A conformal image of the disc, of degree 9 and with twofold symmetry

The region is the image of |z| < 1 under f = z + z³/3 + 2z⁵/15 + 2z⁷/21 + 2z⁹/27. Bound the lowest eigenvalue λ of the continuum −∇² with a hard wall.

Bounds are rounded outwards (lower ones down, upper ones up). Gaps and percentages come from the printed bounds.

Here f′ = 1 + z² + 2z⁴/3 + 2z⁶/3 + 2z⁸/3. As (1 − z²)f′ = 1 − z⁴/3 − 2z¹⁰/3 has a positive real part, f is close-to-convex and so one-to-one (Kaplan). Pulled back to the disc, with z = r exp(iθ), the problem is −∇²ψ = λ|f′|²ψ. The area is π(1 + 1/3 + 4/45 + 4/63 + 4/81) ≤ 1.53510π, so with j = 2.4048255…, Faber–Krahn gives λ ≥ j²/1.53510 ≥ 3.767. The trial state 1 − r² gives λ ≤ 1/(1/6 + 1/60 + 2/945 + 1/1134 + 2/4455) ≤ 5.354. The torsion function solves −∇²w₁ = |f′|² term by term:

source | term of w₁ | ∫source×w₁/π
1 | (1 − r²)/4 | 0.15276
r⁴ | (1 − r⁶)/36 | 0.02726
4r⁸/9 | (1 − r¹⁰)/225 | 0.00502
4r¹²/9 | (1 − r¹⁴)/441 | 0.00275
4r¹⁶/9 | (1 − r¹⁸)/729 | 0.00174
2r² × cos 2θ | (r² − r⁴)/6 × cos 2θ | 0.01974
4r⁶/3 × cos 2θ | (r² − r⁸)/45 × cos 2θ | 0.00551
8r¹⁰/9 × cos 2θ | 2(r² − r¹²)/315 × cos 2θ | 0.00203
8r¹⁴/9 × cos 2θ | 2(r² − r¹⁶)/567 × cos 2θ | 0.00129
4r⁴/3 × cos 4θ | (r⁴ − r⁶)/15 × cos 4θ | 0.00260
4r⁸/3 × cos 4θ | (r⁴ − r¹⁰)/63 × cos 4θ | 0.00144
8r¹²/9 × cos 4θ | 2(r⁴ − r¹⁴)/405 × cos 4θ | 0.00061
4r⁶/3 × cos 6θ | (r⁶ − r⁸)/21 × cos 6θ | 0.00092
4r¹⁰/3 × cos 6θ | (r⁶ − r¹²)/81 × cos 6θ | 0.00058
4r⁸/3 × cos 8θ | (r⁸ − r¹⁰)/27 × cos 8θ | 1/3645

The last column adds up to m₁ ≤ 0.22453. The disc with the same torsional rigidity πm₁ has a lower level (Kohler-Jobin), so λ ≥ j²/√(8m₁) ≥ 4.3150. Iterate −∇²wₙ₊₁ = |f′|²wₙ exactly, with mₙ = ∫|f′|²wₙ/π and m₀ = area/π. Then wₙ has the energy m₂ₙ₋₁/m₂ₙ, an upper bound, and the variance m₂ₙ₋₂/m₂ₙ − (m₂ₙ₋₁/m₂ₙ)². From below, Payne–Rayner's (∫ψ)² ≥ (4π/λ)∫ψ² gives λ²ⁿ⁺¹ ≥ 4/m₂ₙ, and Temple can use λ₂ ≥ 7.53, twice Faber–Krahn's bound (Krahn–Szegő).

n | m₂ₙ₋₁ | m₂ₙ | variance | Payne–Rayner | Temple | upper | Temple's gap/upper | time so far
1 | 0.22452779 | 0.043629890 | 8.70 | 4.5091 | 1.496 | 5.147 | 71% | 4 ms
2 | 0.0087765472 | 0.0017795934 | 0.1944 | 4.6810 | 4.856 | 4.9318 | 1.5% | 20 ms
3 | 0.00036171658 | 7.3583108×10⁻⁵ | 0.0202 | 4.7475 | 4.9080 | 4.9158 | 0.16% | 80 ms

The best mixtures of the first two, three and four iterates put λ in [4.875, 4.921], [4.9122, 4.9135] and [4.913384, 4.913389]. Against the last upper bound, Faber–Krahn is 23% too low, and Kohler-Jobin 12%.